Casimir inequalities for a spin-(5/2, ½, ½) Heisenberg strip with three sites, one heptagon and one octagon per cell

Each cell n ∈ ℤ has spins aₙ, bₙ and cₙ of lengths 5/2, ½ and ½ (ħ = 1), and

H = Σₙ [aₙ·aₙ₊₁ + aₙ·bₙ₊₁ + cₙ·aₙ₊₂ + bₙ·cₙ₊₁].

Bound the ground-state energy per cell, e, in exact rationals by adding angular momenta.

Bounds are rounded outwards (lower ones down, upper ones up). The gap and percentages come from the printed bounds, and the one after “at most” is rounded up.

Averaged over n, let x = ⟨aₙ·aₙ₊₁⟩, y = ⟨aₙ·bₙ₊₁ + cₙ·aₙ₊₂⟩/2 and z = ⟨bₙ·cₙ₊₁⟩, so that e = x + 2y + z. A block here is two groups of spins, with one coupling inside each and one between them. The pairs in a group of total length A add up to [A(A + 1) − Σs(s + 1)]/2, and groups of lengths A ≥ B have a scalar product in [−B(A + 1), AB]. A block's lowest level, averaged over its images under the lattice's symmetries, is a linear inequality on the means, and a linear program combines these.

Single bonds give x ≥ −35/4, y ≥ −7/4 and z ≥ −3/4, so e ≥ −35/4 − 7/2 − 3/4 = −13.

Blocks of three spins:
- a₂·(a₁ + a₃) ≥ −5/2×(5 + 1), so x ≥ −15/2 (the last optimum had −35/4).
- b₂·(a₁ + c₃) ≥ −½×(3 + 1), so y + z ≥ −2 (was −5/2).
Then e = x + y + (y + z) ≥ −15/2 − 7/4 − 2 = −45/4 = −11.25. An optimal point is x = −15/2, y = −7/4, z = −1/4.

Blocks of four spins:
- a₂·(a₁ + a₃ + b₃) ≥ −5/2×(11/2 + 1), so 2x + y ≥ −65/4 (was −67/4).
Then e = (1/2)(2x + y) + (1/2)y + (y + z) ≥ −65/8 − 7/8 − 2 = −11. An optimal point is x = −29/4, y = −7/4, z = −1/4.

Blocks of five spins:
- a₃·(c₁ + a₂ + a₄ + b₄) ≥ −5/2×(6 + 1), so x + y ≥ −35/4 (was −9).
Then e = (x + y) + (y + z) ≥ −35/4 − 2 = −43/4 = −10.75. An optimal point is x = −7, y = −7/4, z = −1/4. Such blocks of six gain nothing in x, y and z alone.

All two-group blocks of up to six among nine consecutive spins (ordered a₁, b₁, c₁, a₂, …), with 16 unknowns, give e ≥ −10.2969 from 16 inequalities, a separate certificate that is not printed.

From above, take products of blocks in which two groups at full length are coupled to their least total spin. The projection theorem gives the moments, and a bond between blocks has their product. Periods of 1, 2 and 3 cells were searched.
- Single spins, repeated every two cells: point a₁, b₁, c₂ up and c₁, a₂, b₂ down. Then x = −25/4, y = −5/4 and z = 1/4, so e ≤ −17/2 = −8.5.
- Pairs: nothing lower was found.
- Up to five spins: nothing lower was found.

Numerically, locally translation-invariant density matrices on 8 spins certify e ≥ −10.320 (2 s for the best cluster tried), and a matrix-product state of bond dimension 32 certifies e ≤ −9.744 (4 s). The gap between the rational bounds −10.2969 (from all two-group blocks) and −17/2 is 1.80, about 18% of |e| ≈ 9.744. By the numerical bounds, the rational lower bound's own error is at most 31% of that gap.

The matrix-product state has x = −6.7537, y = −1.5737 and z = 0.1563 (uncertified). Its excess over −43/4, which includes its own error, is the sum of each inequality's slack times its multiplier:

inequality | slack | multiplier | product
x + y ≥ −35/4 | 0.4226 | 1 | 0.4226
y + z ≥ −2 | 0.5826 | 1 | 0.5826

These products, from the rounded means, add up to 1.0052.

With coupling J on the z bonds, e = x + 2y + Jz. Leaving out the uncoupled pairs, the inequalities above give:

J | optimal x, y, z | e ≥
0 to 1 | −7, −7/4, −1/4 | −21/2 − (1/4)J
1 to 4 | −15/2, −5/4, −3/4 | −10 − (3/4)J